Weighted clusters for the spin-1 bilinear-biquadratic model on the triangle-decorated PtS net, J = (1, 1, 1), b = −2

Spins 1 sit on the infinite PtS net with an extra site joined to both ends of every bond. Its 3D cell has twelve sites (A1, A2, B1, B2, C1 to C8), and B1(0,−1,0) is B1 shifted by (0,−1,0) cells. Each cell's 24 bonds form three symmetry classes:
class 1, J₁ = 1: A1–B1, A1–B1(0,−1,0), A1–B2(0,0,1), A1–B2(0,−1,1), A2–B1, A2–B1(−1,0,0), A2–B2, A2–B2(−1,0,0) (original bonds, making a connected net)
class 2, J₂ = 1: A1–C2(0,−1,1), A1–C4, A1–C6, A1–C7, A2–C1, A2–C3, A2–C5(−1,0,0), A2–C8 (making four-arm stars)
class 3, J₃ = 1: B1–C1, B1–C3(1,0,0), B1–C6(0,1,0), B1–C7, B2–C2, B2–C4(0,0,−1), B2–C5, B2–C8 (making four-arm stars)
H = Σ J [Sᵢ·Sⱼ + b (Sᵢ·Sⱼ)²] counts each bond once, with b = −2 and ħ = 1. Bound the ground-state energy per site, e.

Bounds are rounded outwards (lower ones down, upper ones up), and a tiny safety margin can shift even round values. Unless stated otherwise, gaps and percentages come from the printed numbers.

Let c₁, c₂, c₃ be the means of ⟨S·S⟩ over each class and q₁, q₂, q₃ those of ⟨(S·S)²⟩ over each class. Then e = (2/3)c₁ + (2/3)c₂ + (2/3)c₃ − (4/3)q₁ − (4/3)q₂ − (4/3)q₃. One bond has S·S = −2, −1, 1 at total spin 0, 1, 2, with levels −10, −3, −1. Term by term, e ≥ −2 × 10 = −20.0000.

Any state bounds e from above. These repeat a unit along the given cell vectors, perhaps with commuting or disjoint gates on top, so that interval arithmetic can evaluate them on the infinite lattice.
optimized unit | repeated by | e ≤
twelve unentangled spins | (1,0,0) (0,1,0) (0,0,1) | −8 + 10⁻⁶
one 10-site, one 9-site, one 4-site and one 1-site cluster | (1,1,0) (1,0,−1) (1,−1,0) | −9.0913
one 10-site, one 9-site, one 4-site and one 1-site cluster joined by six 3-site gates | (1,1,0) (1,0,−1) (1,−1,0) | −9.4842

For Anderson's cluster bound, spread one cell's total couplings, 8 for c₁, 8 for c₂, 8 for c₃, −16 for q₁, −16 for q₂ and −16 for q₃, over the matching terms in a cluster, to make an operator W. Averaged over its symmetry copies, ⟨W⟩ = 12e in the ground state, so e ≥ λ/12 for its lowest eigenvalue λ. The weights can be tuned, and other terms added with weights that cancel over equivalent places, since neither changes that average. These are six of 47 clusters tried with tuned weights, each the best trade-off of bound and simplicity in its size range, except V, picked as a weaker contrast:
I, A1 with two of its eight neighbours: A1, C2(0,−1,1), B2(0,−1,1)
II, C1 with its two neighbours and two further sites: C1, A2, B1, C8, C3(1,0,0)
III, C1 with its two neighbours and four further sites: C1, A2, B1, C8, B2, A2(1,0,0), C3(1,0,0)
IV, C1 with its two neighbours and five further sites: C1, A2, B1, C8, B2, C3, B1(−1,0,0), C3(1,0,0)
V, a class-1 square with four of its 20 neighbours: A1, B1, A1(0,1,0), B2(0,0,1), C4, C7, C2(0,0,1), C6(0,1,0)
VI, a class-1 square with six of its 20 neighbours: A1, B1, A1(0,1,0), B2(0,0,1), C4, C2(0,0,1), C7, C6(0,1,0), C1, C3(1,0,0)

The table has certified lower bounds on e, with the number of free weights in brackets. The gap is from a row's best bound to the best trial state's energy, relative to 4.1509, that state's depth below the infinite-temperature energy −16/3.
cluster | sites | bonds by class | equal weights | tuned weights | added pair terms | added four-site terms | gap | seconds
I | 3 | 1+1+1 | −12.0001 | none free | none free | not run | 61% | <0.1
II | 5 | 1+2+2 | −12.0552 | −11.3842 (4) | none free | none free | 46% | 0.1
III | 7 | 4+3+3 | −11.4093 | −11.0822 (14) | −11.0821 (22) | −11.0819 (67) | 38% | 3
IV | 8 | 3+3+4 | −11.3065 | −10.7737 (14) | −10.7512 (22) | −10.7451 (41) | 30% | 6
V | 8 | 4+4+4 | −11.0818 | none free | none free | none free | 38% | <0.1
VI | 10 | 4+4+6 | −10.7615 | −10.6005 (8) | −10.4848 (16) | not run | 24% | 14
On VI, tuned weights close 13% of the gap from −10.7615 and added pair terms 9.1%.

Number the sites of VI from 1 to 10. Each row's terms share its weight evenly.
for | terms | equal weight | mean in a ground state of that W | tuned weight
c₁ | 1–2, 2–3 | 4 | −0.376 | 6.9
c₁ | 1–4, 3–4 | 4 | −0.321 | 1.1
c₂ | 1–5, 3–6 | 4 | −0.719 | −7.9
c₂ | 1–7, 3–8 | 4 | −1.171 | 15.9
c₃ | 2–7, 2–8 | 8/3 | −0.014 | 9.1
c₃ | 2–9, 2–10 | 8/3 | −0.882 | −4.5
c₃ | 4–5, 4–6 | 8/3 | −0.663 | 3.4
q₁ | 1–2, 2–3 | −8 | 1.996 | −12
q₁ | 1–4, 3–4 | −8 | 2.059 | −4
q₂ | 1–5, 3–6 | −8 | 2.494 | −15.8
q₂ | 1–7, 3–8 | −8 | 3.019 | −0.2
q₃ | 2–7, 2–8 | −16/3 | 1.879 | −6.4
q₃ | 2–9, 2–10 | −16/3 | 2.710 | −12.2
q₃ | 4–5, 4–6 | −16/3 | 2.553 | 2.6
Equal weights let q₃ be 1.879 on 2–7 but 2.710 on the equivalent 2–9. Tuning gives these two terms the weights −3.2 and −6.1, and both means become 2.318 in a mixture of the tuned W's lowest states. For total Sᶻ = 0, 1, 2, 3, 4, W's lowest levels are −127.2064, −127.1971, −126.8420, −125.5604, −125.0749, and no other sector goes below the least of them. With these rounded weights, interval Cholesky factorization proves W ≥ −127.2064, so e ≥ −10.6006. The table's −10.6005 comes from a separate certificate, with the weights tuned to seven decimals.

That optimum still tells apart operators that the lattice makes equivalent. Added terms equalize the sets (a), (b) and (c) in turn, each the best of up to four tried, using five of the eight further free weights.
set | added terms | mean just before its turn | weight
(a) | (S·S)² on 5–6 | 1.866 | −0.67
(a) | (S·S)² on 7–8 | 1.839 | −4.57
(a) | (S·S)² on 9–10 | 2.397 | 5.24
(b) | S·S on 5–6 | −0.176 | −0.14
(b) | S·S on 7–8 | −0.196 | −2.82
(b) | S·S on 9–10 | 0.071 | 2.96
(c) | S·S on 2–5, 2–6 | 0.047 | 0.83
(c) | S·S on 4–7, 4–8 | −0.074 | −0.83
The 14 earlier weights are now 9.55, −1.55, −1.58, 9.58, 17.01, −14.74, 5.73, −8.47, −7.53, −10.38, −5.62, 2.01, −21.75, 3.74. With this rounding, W ≥ −125.8317, so e ≥ −10.4860, a gain of 0.1146. With unrounded weights, the three steps bring 48%, 48% and 4% of the gain. The table's −10.4848 comes from a separate certificate, with all 16 free weights tuned to seven decimals.

The best lower bound is the table's entry for VI with added pair terms, whose certificate isn't printed. So −10.4848 ≤ e ≤ −9.4842, which is 1.4842 to 2.4848 below the unentangled state's −8.
uncertified mean | optimum of cluster VI | best trial state | difference × coefficient in e
c₁ | −0.2693 | −0.0956 | 0.1158
c₂ | −0.9081 | −0.5971 | 0.2073
c₃ | −0.4196 | −0.5381 | −0.0790
q₁ | 2.0312 | 1.7952 | 0.3147
q₂ | 2.7487 | 2.3770 | 0.4956
q₃ | 2.2851 | 2.3257 | −0.0541
The last column adds up to 1.0003, which differs from cluster VI's gap of 1.0006 owing to rounding.

Retuning cluster IV, without added terms, at other values of b gives these bounds, beside some of its uncertified means:
b | e ≥ | q₁ | q₂ | q₃
−3.5 | −18.0188 | 2.05 | 2.37 | 2.84
−3 | −15.6011 | 2.04 | 2.37 | 2.84
−2.5 | −13.1856 | 2.03 | 2.37 | 2.84
−1.5 | −8.3683 | 1.98 | 2.37 | 2.85
−1 | −5.9740 | 1.93 | 2.37 | 2.86
0 | −1.5175 | 1.40 | 1.45 | 1.81
Used as a trial state at another b, the original ground state has energy e + ((2/3)q₁ + (2/3)q₂ + (2/3)q₃)(b + 2), which can't be below that row's bound. Since e ≤ −9.4842, b = 0 gives (2/3)q₁ + (2/3)q₂ + (2/3)q₃ ≥ (−1.5175 + 9.4842)/2 ≥ 3.983 and b = −3.5 gives (2/3)q₁ + (2/3)q₂ + (2/3)q₃ ≤ (−18.0188 + 9.4842)/(−1.5) ≤ 5.690.